Casimir bounds for Mn₁₀ as a 10-site fragment of the square lattice

Sites 1, 3, 5, 6, 8, 10 are Mn²⁺ (s = 5/2); sites 2, 9 are Mn³⁺ (s = 2); sites 4, 7 are Mn⁴⁺ (s = 3/2). H = Σ J Sᵢ·Sⱼ over 11 bonds (model values, cm⁻¹):
J = 40 on 4–7
J = 8 on 3–4, 4–5, 6–7, 7–8
J = 4 on 3–6, 5–8
J = −2 on 1–2, 2–3, 6–9, 9–10
Bound E₀, the lowest of its 1.9×10⁷ energies, by splitting H into solvable pieces.

Bounds, including those in the coupled state's steps, are rounded outwards (lower ones down, upper ones up). Gaps, the slack and its shares come from the printed numbers.

If H is a sum of pieces, E₀ is at least the sum of their lowest eigenvalues. S(A) sums the spins on the sites A, so S(A)² = Σ s(s+1) + 2Σ Sᵢ·Sⱼ. Two such spins of sizes a and b, coupled to c (written a ⊗ b → c), have S(A)·S(B) = [c(c+1) − a(a+1) − b(b+1)]/2. Images are under (1 10)(2 9)(3 6)(4 7)(5 8).

Minimizing each bond, E₀ ≥ −4×2×2×(5/2) − 4×8×(3/2)×(5/2 + 1) − 2×4×(5/2)×(5/2 + 1) − 40×(3/2)×(3/2 + 1) = −428. That would need S₄·S(3,5,7) = −2×5.25 − 3.75 = −14.25, below its minimum −11.25.

A star is a site with some of its neighbours. A linear program shares the couplings among stars:
  6 S₄·S(3,5,7) ≥ −6×(3/2)×(13/2 + 1) = −67.5; likewise S₇·S(4,6,8)
  2 S₃·S(4,6) ≥ −2×(5/2)×(4 + 1) = −25; likewise S₆·S(3,7)
  2 S₅·S(4,8) ≥ −2×(5/2)×(4 + 1) = −25; likewise S₈·S(5,7)
  −2 S₁·S₂ ≥ −2×(5/2)×2 = −10; likewise S₉·S₁₀
  −2 S₂·S₃ ≥ −2×2×(5/2) = −10; likewise S₆·S₉
  28 S₄·S₇ ≥ −28×(3/2)×(3/2 + 1) = −105
Pairs in several pieces get their full J: 6 + 2 = 8 on 3–4, 4–5; 2×2 = 4 on 3–6, 5–8; 28 + 2×6 = 40 on 4–7 (and pairs equivalent by symmetry). So E₀ ≥ −2×67.5 − 2×25 − 2×25 − 2×10 − 2×10 − 105 = −380. Bicliques such as S(3,7)·S(4,6) gain nothing.

Any state's mean energy bounds E₀ from above. A collinear state with 4, 6, 8, 9, 10 down satisfies every bond and gives −90 − 4×30 − 2×25 − 4×10 = −300. In a coupled state Sᵢ acts as gᵢS(A) (projection theorem), with g = 1 at first. Joining A to B adds the energy K times the product S(A)·S(B), where K = Σ J gᵢgⱼ over the bonds between them:
  Align S(1,2) to 9/2: g = 4/9 for s = 2 and 5/9 for s = 5/2, inner bonds −2×5 = −10.
  Align S(3,5,7) to 13/2: g = 3/13 for s = 3/2 and 5/13 for s = 5/2.
  Align S(6,8,9,10) to 19/2: g = 4/19 for s = 2 and 5/19 for s = 5/2, inner bonds −2×2×5 = −20.
  S(3,5,7) with S₄, 13/2 ⊗ 3/2 → 5: product (30 − 48.75 − 3.75)/2 = −11.25, K = 2×8×(5/13) + 40×(3/13) = 200/13, energy −2250/13; g scales by (48.75 − 11.25)/30 = 5/4 and −1/4.
  S(1,2) with S(3,4,5,7), 9/2 ⊗ 5 → 19/2: product (99.75 − 24.75 − 30)/2 = 22.5, K = −2×(4/9)×(25/52) = −50/117, energy −125/13; g scales by (24.75 + 22.5)/99.75 = 9/19 and 10/19.
  S(1…5,7) with S(6,8,9,10), 19/2 ⊗ 19/2 → 0: product (0 − 99.75 − 99.75)/2 = −99.75, K = 2×4×(125/494)×(5/19) + 2×8×(75/494)×(5/19) = 5500/4693, energy < −116.90.
So E₀ ≤ −10 − 20 − 2250/13 − 125/13 − 116.90 < −329.59, with S = 0.

method | certified E₀ | relative gap to −345.49
11 bonds | ≥ −428.00 | 24%
+ 20 stars | ≥ −380.00 | 10%
+ 2 bicliques | ≥ −380.00 | 10%
+ mixtures of S(A)², S(B)², S(A)·S(B) (1 s) | ≥ −380.00 | 10%
SDP, ⟨O†O⟩ ≥ 0 for O linear in the spins (25 moments, <0.1 s) | ≥ −461.27 | 34%
SDP, O quadratic (560 moments, 0.3 s) | ≥ −346.26 | 0.22%
collinear | ≤ −300.00 | 13%
coupled | ≤ −329.59 | 4.6%
matrix-product state (80 multiplets kept, S = 0, 1 s) | ≤ −345.49 | 0

Uncertified ⟨Sᵢ·Sⱼ⟩, averaged over images, in the matrix-product state (coupled state in brackets): 4.98 (5.00) on 1–2, 4.66 (4.90) on 2–3, −3.83 (−4.16) on 3–4, −7.53 (−6.64) on 3–6, −3.88 (−4.16) on 4–5, −3.06 (−2.60) on 4–7, −7.76 (−6.64) on 5–8. The last split's slack, −345.49 + 380 = 34.51, divides among its pieces by how far their means in that state (from unrounded correlations) exceed their minima:
piece | mean | minimum | share with images
28 S₄·S₇ | −85.6 | −105 | 56%
6 S₄·S(3,5,7) | −64.64 | −67.5 | 17%
2 S₃·S(4,6) | −22.7 | −25 | 13%
2 S₅·S(4,8) | −23.3 | −25 | 10%
−2 S₂·S₃ | −9.32 | −10 | 4%
−2 S₁·S₂ | −9.95 | −10 | <0.5%